Magnetization steps of spins 1 on a 12-site fragment of the body-centred cubic lattice

All 12 sites have spin s = 1. H = Σ J Sᵢ·Sⱼ over 20 bonds:
J = 1 on 1–3, 1–4, 2–3, 2–4, 3–5, 3–6, 3–7, 3–8, 4–7, 4–8, 4–9, 4–10, 5–11, 6–11, 7–11, 7–12, 8–11, 8–12, 9–12, 10–12
Bound the lowest energy E(S) of each total spin. With M the total Sᶻ, which M are provably the ground state's in H − hM?

Bounds on E(S) are rounded outwards (lower ones down, upper ones up), and the largest ε is rounded up. Gaps, steps and percentages come from the printed numbers.

The polarized state has E(12) = 20×1 = 20. A magnon Σ uᵢS⁻ᵢ lowers this by ε if εuᵢ = Σⱼ J sⱼ(uᵢ − uⱼ). Here Σⱼ J sⱼ is 2 on {1,2,5,6,9,10}, 6 on {3,4} and 4 on {7,8,11,12}, which leads to ε(ε − 2)³(ε − 4)(ε³ − 12ε² + 40ε − 28)(ε⁴ − 18ε³ + 108ε² − 252ε + 192) = 0. The largest ε is the top root of ε⁴ − 18ε³ + 108ε² − 252ε + 192, just under 8.3521. With each spin split into 2s spins 1/2, magnons are bosons whose hard cores and SᶻSᶻ repulsion (J > 0) only raise the energy, so E(12 − k) ≥ 20 − 8.3521k, and ε is the saturation field.

For S = 5, split H − (36/13)M into solvable pieces, whose minima add up to a lower bound. S(A) sums the spins on the sites A, and a ⊗ b → c gives the sizes of two spins and of their sum. M′ is a piece's own M:
  (2/13) S₃·S(1,2) − (4/13)M′ is least at 1 ⊗ 2 → 1: (2/13)×(−3) − (4/13)×1 = −10/13; likewise S₄·S(1,2)
  (2/13) S₃·S(1,2,5) − (6/13)M′ is least at 1 ⊗ 3 → 2: (2/13)×(−4) − (6/13)×2 = −20/13; likewise S₃·S(1,2,6), S₄·S(1,2,9) and S₄·S(1,2,10)
  (5/13) S₃·S(1,2,5,6,7,8) is least at 1 ⊗ 6 → 5: (5/13)×(−7) = −35/13; likewise S₄·S(1,2,7,8,9,10)
  (7/13) S₁₁·S(5,6) − (14/13)M′ is least at 1 ⊗ 2 → 1: (7/13)×(−3) − (14/13)×1 = −35/13; likewise S₁₂·S(9,10)
  (1/13) S(3,4)·S(1,2,7) − (2/13)M′ is least at 2 ⊗ 3 → 1: (1/13)×(−8) − (2/13)×1 = −10/13; likewise S(3,4)·S(1,2,8)
  (1/13) S(3,11)·S(5,6,7) − (2/13)M′ is least at 2 ⊗ 3 → 1: (1/13)×(−8) − (2/13)×1 = −10/13; likewise S(3,11)·S(5,6,8), S(4,12)·S(7,9,10) and S(4,12)·S(8,9,10)
  (4/13) S(3,11)·S(5,6,7,8) − (12/13)M′ is least at 2 ⊗ 4 → 2: (4/13)×(−10) − (12/13)×2 = −64/13; likewise S(4,12)·S(7,8,9,10)
  (2/13) S(7,8)·S(3,4,11,12) is least at 2 ⊗ 4 → 2: (2/13)×(−10) = −20/13
  (6/13) S(7,8)·S(11,12) − (6/13)M′ is least at 2 ⊗ 2 → 0: (6/13)×(−6) − (6/13)×0 = −36/13
Bonds in several pieces get their full J: 5/13 + 3×2/13 + 2×1/13 = 1 on 1–3; 5/13 + 4/13 + 2/13 + 2×1/13 = 1 on 3–5, 3–7; 7/13 + 4/13 + 2×1/13 = 1 on 5–11; 6/13 + 4/13 + 2/13 + 1/13 = 1 on 7–11 (and bonds equivalent by symmetry). The pieces' fields total 4×6/13 + 2×4/13 + 2×2/13 = 36/13 on 1, 2; 12/13 + 2×6/13 + 4/13 + 4×2/13 = 36/13 on 3, 4; 14/13 + 12/13 + 6/13 + 2×2/13 = 36/13 on 5, 6, 9, 10, 11, 12; 2×12/13 + 6/13 + 3×2/13 = 36/13 on 7, 8. The sum is −2×10/13 − 4×20/13 − 2×35/13 − 2×35/13 − 2×10/13 − 4×10/13 − 2×64/13 − 20/13 − 36/13 = −484/13, so at M = S, E(S) ≥ −484/13 + (36/13)S.

A moment bound minimizes ⟨H⟩ requiring only ⟨O†O⟩ ≥ 0 for spin polynomials O of a given degree (at degree 3, scalars and vectors on connected sites), and that S² acts as S(S+1) in the moments used. From degree 2 it also uses two facts about a sector's lowest state: ⟨[H, Sᵢ·Sⱼ×Sₖ]⟩ = 0, and ⟨[O, [H, O]]⟩ ≥ 0 for O = Σ c Sᵢ·Sⱼ. At S = 5 the sizes are 19 (<0.1 s), 364 (0.4 s) and 1719 (4 s) moments. Certified bounds on E(S), with the pieces retuned for each S:
S | multiplets | magnons ≥ | pieces ≥ | degree 1 ≥ | degree 2 ≥ | degree 3 ≥ | trial ≤
11 | 11 | 11.647 | 11.452 | −11.296 | 11.566 | 11.647 | 11.648
10 | 66 | 3.295 | 3.387 | −17.941 | 4.046 | 4.185 | 4.190
9 | 274 | −5.057 | −3.907 | −23.828 | −2.585 | −2.409 | −2.395
8 | 869 | −13.409 | −10.000 | −28.994 | −8.351 | −8.155 | −8.133
7 | 2211 | −21.761 | −15.556 | −33.478 | −13.268 | −13.071 | −13.041
6 | 4642 | −30.113 | −20.273 | −37.314 | −17.416 | −17.238 | −17.210
5 | 8162 | −38.465 | −23.385 | −39.655 | −20.860 | −20.720 | −20.696
4 | 12,078 | −46.817 | −24.000 | −37.664 | −23.599 | −23.573 | −23.570
3 | 14,938 | −55.169 | −24.000 | −35.560 | −22.316 | −22.240 | −22.219
2 | 15,026 | −63.521 | −24.000 | −33.318 | −20.927 | −20.793 | −20.752
1 | 11,298 | −71.874 | −24.000 | −30.883 | −19.404 | −19.218 | −19.135
0 | 4213 | −80.226 | −24.000 | −27.300 | −17.773 | −17.544 | −17.398

Relative to the spectrum's width, about 20 + 23.57 = 43.57, the worst gaps to the trial energies are 144% for magnons (at S = 0), 15% for pieces (at S = 0), 53% for degree 1 (at S = 11), 0.86% for degree 2 (at S = 0) and 0.34% for degree 3 (at S = 0).

M = S is lowest wherever its trial energy − hS is below the lower bound − hS′ of every other spin S′. That proves these steps below saturation:
  M = 4 between h = 0 and −20.72 + 23.57 = 2.85
  M = 5 between h = −20.696 + 23.573 = 2.877 and −17.238 + 20.696 = 3.458
  M = 6 between h = −17.21 + 20.72 = 3.51 and −13.071 + 17.21 = 4.139
  M = 7 between h = −13.041 + 17.238 = 4.197 and −8.155 + 13.041 = 4.886
  M = 8 between h = −8.133 + 13.071 = 4.938 and −2.409 + 8.133 = 5.724
  M = 9 between h = −2.395 + 8.155 = 5.76 and 4.185 + 2.395 = 6.58
  M = 10 between h = 4.19 + 2.409 = 6.599 and 11.647 − 4.19 = 7.457
  M = 11 between h = 11.648 − 4.185 = 7.463 and 20 − 11.648 = 8.352
The widest of these, at 1/3 of the full M, spans 34% of the saturation field. With the upper and lower bounds swapped, the same test shows that S = 0, 1, 2 and 3 are never lowest at any h ≥ 0. The graph is bipartite, so Lieb–Mattis gives S = 4 at h = 0 without any numerics.